The critical coupling of a confined well on the line

(a) A particle on the line is kept in |x| < 1, with ∂ψ/∂n = −4ψ at |x| = 1. It has H = p² − λv, with ħ = 1 and v = 1 − |x|. Enclose the coupling λ₁ above which it has a negative level.
(b) Enclose the coupling λ₁ above which it has a negative level among odd states. The rest is as in (a).

Bounds are rounded outwards (lower ones down, upper ones up), and β is rounded up. Gaps and percentages come from the rounded numbers as printed.

(a) The lowest state f is even, so work on 0 < x < 1. The wall sets f′(1) = −4f(1). Let G invert f ↦ −f″; here Gxⁿ = ((n + 6)/4 − xⁿ⁺²)/((n + 1)(n + 2)). Then 1/λ₁ is the top eigenvalue of the positive Birman–Schwinger operator K = Gv. The trace of K is (Gv)(0) = 3/4 − 7/24 = 11/24, so λ₁ ≥ 24/11 > 2.18181.

For f > 0 and g = Kf, −g″ = vf, so Barta's inequality and the Rayleigh quotient of g give inf f/g ≤ λ₁ ≤ ∫vfg/∫vg². Integrals use ∫xⁿ = 1/(n + 1) with the weight.

With f = 3 − 2x², vf = 3 − 3x − 2x² + 2x³ and g = (1/30)h, where h = 38 − 45x² + 15x³ + 5x⁴ − 3x⁵.
  (38 − 45x² + 15x³ + 5x⁴ − 3x⁵)(f/g − 45/19) = 885x²/19 − 675x³/19 − 225x⁴/19 + 135x⁵/19 = (135/19)x³(x − 5/6)² + x²(885/19 − 3075x/76) ≥ 0
  ∫vfh = 114 − 57 − 211/3 + 64 + 12 − 24 + 29/7 + 2 − 2/3 = 309/7
  ∫vh² = 1444 − 722 − 1140 + 1140 + 253 − 3983/6 + 1353/7 + 645/8 − 485/9 + 7/2 + 39/11 − 3/4 = 2979811/5544
So λ₁ ≥ 45/19 > 2.36842 and λ₁ ≤ 30·(309/7)/(2979811/5544) < 2.46387.

By the trace, K's other eigenvalues are at most 11/24 − 2979811/7341840 ≤ 0.053 = β. This f has ∫vf² = 9 − 9/2 − 4 + 3 + 4/5 − 2/3 = 109/30, and Temple's inequality for K gives λ₁ ≥ (∫vfg − β∫vf²)/(∫vg² − β∫vfg) = (103/70 − 0.053·(109/30))/(2979811/4989600 − 0.053·(103/70)) > 2.46305.

So 2.46305 ≤ λ₁ ≤ 2.46387, a gap of 0.033% of λ₁ itself. Numerically (uncertified) λ₁ ≈ 2.463493. On the same scale the lower bounds 2.18181, 2.36842 and 2.46305 miss it by 11%, 3.9% and 0.018%, and the upper by 0.015%.

(b) Writing ψ = xf(|x|) makes f a radial function in 3 dimensions, with ∇²f = f″ + 2f′/x and weight x². Below, x stands for |x|. The wall sets f′(1) = −5f(1). Let G invert f ↦ −∇²f; here Gxⁿ = ((n + 7)/5 − xⁿ⁺²)/((n + 2)(n + 3)). The trace of K is (Gv)(0) = 7/30 − 2/15 = 1/10, so λ₁ ≥ 10.

For f > 0 and g = Kf, −∇²g = vf, so Barta's inequality and the Rayleigh quotient of g give inf f/g ≤ λ₁ ≤ ∫vfg/∫vg². Integrals use ∫xⁿ = 1/(n + 3) with the weight.

With f = 7 − 5x², vf = 7 − 7x − 5x² + 5x³ and g = (1/12)h, where h = 7 − 14x² + 7x³ + 3x⁴ − 2x⁵.
  (7 − 14x² + 7x³ + 3x⁴ − 2x⁵)(f/g − 12) = 108x² − 84x³ − 36x⁴ + 24x⁵ = 24x³(x − 3/4)² + x²(108 − 195x/2) ≥ 0
  ∫vfh = 49/3 − 49/4 − 133/5 + 91/3 + 6 − 35/2 + 34/9 + 5/2 − 10/11 = 3337/1980
  ∫vh² = 49/3 − 49/4 − 196/5 + 49 + 20 − 231/4 + 21 + 133/10 − 117/11 + 7/12 + 16/13 − 2/7 = 79601/60060
So λ₁ ≥ 12 and λ₁ ≤ 12·(3337/1980)/(79601/60060) < 15.26.

By the trace, K's other eigenvalues are at most 1/10 − 79601/1214668 ≤ 0.035 = β. This f has ∫vf² = 49/3 − 49/4 − 14 + 35/3 + 25/7 − 25/8 = 123/56, and Temple's inequality for K gives λ₁ ≥ (∫vfg − β∫vf²)/(∫vg² − β∫vfg) = (3337/23760 − 0.035·(123/56))/(79601/8648640 − 0.035·(3337/23760)) > 14.82.

So 14.82 ≤ λ₁ ≤ 15.26, a gap of 2.9% of λ₁ itself. Numerically (uncertified) λ₁ ≈ 15.168. On the same scale the lower bounds 10.00, 12.00 and 14.82 miss it by 34%, 21% and 2.3%, and the upper by 0.61%.